Lowest level of an octomino with free and repulsive walls

· A · ·
· B C D
E F G ·
· H · ·

In the union of these 8 unit squares, a particle has the energy ∫|∇ψ|² + ∮αψ², so that ∂ψ/∂n + αψ = 0 on the boundary. Here α = 0.5 along the top of CD and the right of D; and α = 0 (free, or Neumann) on every other wall. Bound the lowest eigenvalue λ, in the continuum. Then bound the probabilities of some well-occupied squares.

Bounds, including those on probabilities, are rounded outwards (lower ones down, upper ones up). Gaps and the probabilities' ranges come from the printed bounds.

A constant ψ gives λ ≤ (0.5×3)/8 = 3/16. Along a straight run of squares, the energy per unit probability is at least the lowest level of an interval with the same length and end coefficients.

direction | runs | length | α at the ends | level ≥
along x | A, H | 1 | 0, 0 | 0
along x | BCD | 3 | 0, 0.5 | 0.1085
along x | EFG | 3 | 0, 0 | 0
along y | ABFH | 4 | 0, 0 | 0
along y | CG | 2 | 0, 0.5 | 0.1850
along y | D | 1 | 0, 0.5 | 0.4267
along y | E | 1 | 0, 0 | 0

No square's two runs are cheaper than A's, so slicing gives only λ ≥ 0.

From above, try a piecewise bilinear ψ with these corner values:

 ·  9  9  ·  ·
 ·  9  8  5  3
11 10  9  7  4
11 11 10  9  ·
 · 11 11  ·  ·

Summed over A to H, ∫|∇ψ|² = (4 + 12 + 52 + 52 + 4 + 12 + 28 + 4)/6 = 28 and ∫ψ² = (2758 + 2922 + 1918 + 838 + 4162 + 3606 + 2770 + 4162)/36 = 1928/3. The integral of ψ² is 215/3 where α = 0.5. So λ ≤ 383/3856 ≤ 0.09933.

Hersch's method gives each shared edge its own number p, and adds p∫ψ² over that edge to the energy on one side and −p∫ψ² on the other, which changes nothing in total. Each square then separates into intervals with these Robin coefficients at their ends (α at walls), and λ is at least the lowest square's level. The table gives each interval's two coefficients and its ground state, with rounded constants and coordinates measured within the square, and adds up the exact levels, each rounded down.

square | x ends: ground state | y ends: ground state | level ≥
A | (0, 0): 1 | (0.089, 0): cos(0.294(1−y)) | 0.0864
B | (0, 0.342): cos(0.553x) | (−0.127, −0.089): cosh(0.469(1−y) − 0.19) | 0.3063 − 0.2204 = 0.0859
C | (−0.342, 0.556): sin(0.149(1−x) + 0.26) | (−0.287, 0.5): sin(0.255(1−y) + 0.47) | 0.0222 + 0.0648 = 0.0870
D | (−0.556, 0.5): cosh(0.583(1−x) + 1.3) | (0, 0.5): cos(0.653y) | −0.3403 + 0.4267 = 0.0864
E | (0, 0.089): cos(0.294x) | (0, 0): 1 | 0.0864
F | (−0.089, 0.165): cos(0.245x + 0.35) | (−0.089, 0.127): cos(0.162y + 0.50) | 0.0597 + 0.0263 = 0.0860
G | (−0.165, 0): cosh(0.418(1−x)) | (0, 0.287): cos(0.511y) | −0.1745 + 0.2615 = 0.0870
H | (0, 0): 1 | (0, 0.089): cos(0.294y) | 0.0864

Hence λ ≥ 0.0859, set by B. Subdividing tightens this. Each row below uses the optimal p on its grid for the lower bound, and Rayleigh–Ritz with piecewise biquadratic functions for the upper one. Graded parts grow as 1:3:5:… from both ends.

parts per side | numbers p | functions | lower | upper | gap/upper | time
1 | 8 | 49 | 0.0864 | 0.0930 | 7.1% | 9 ms
2 equal | 48 | 161 | 0.0895 | 0.0923 | 3.0% | 20 ms
4 graded | 224 | 577 | 0.09111 | 0.09187 | 0.83% | 30 ms
8 graded | 960 | 2177 | 0.09159 | 0.09180 | 0.23% | 90 ms
16 graded | 3968 | 8449 | 0.091732 | 0.091785 | 0.058% | 0.4 s

Add a potential ±v where the ground state has probability P. As a trial state it gives λ(±v) ≤ λ ± vP, so with λ ≤ 0.091785, Hersch's lower bounds on λ(+v) and λ(−v) confine P.

place | v | λ(+v) ≥ | λ(−v) ≥ | proved range of P | best trial state
E | 0.02 | 0.095287 | 0.088018 | 17.5% to 18.9% | 18.2%
H | 0.02 | 0.095253 | 0.088048 | 17.3% to 18.7% | 18.0%
F | 0.05 | 0.099417 | 0.083872 | 15.2% to 15.9% | 15.5%
A | 0.02 | 0.094268 | 0.089029 | 12.4% to 13.8% | 13.1%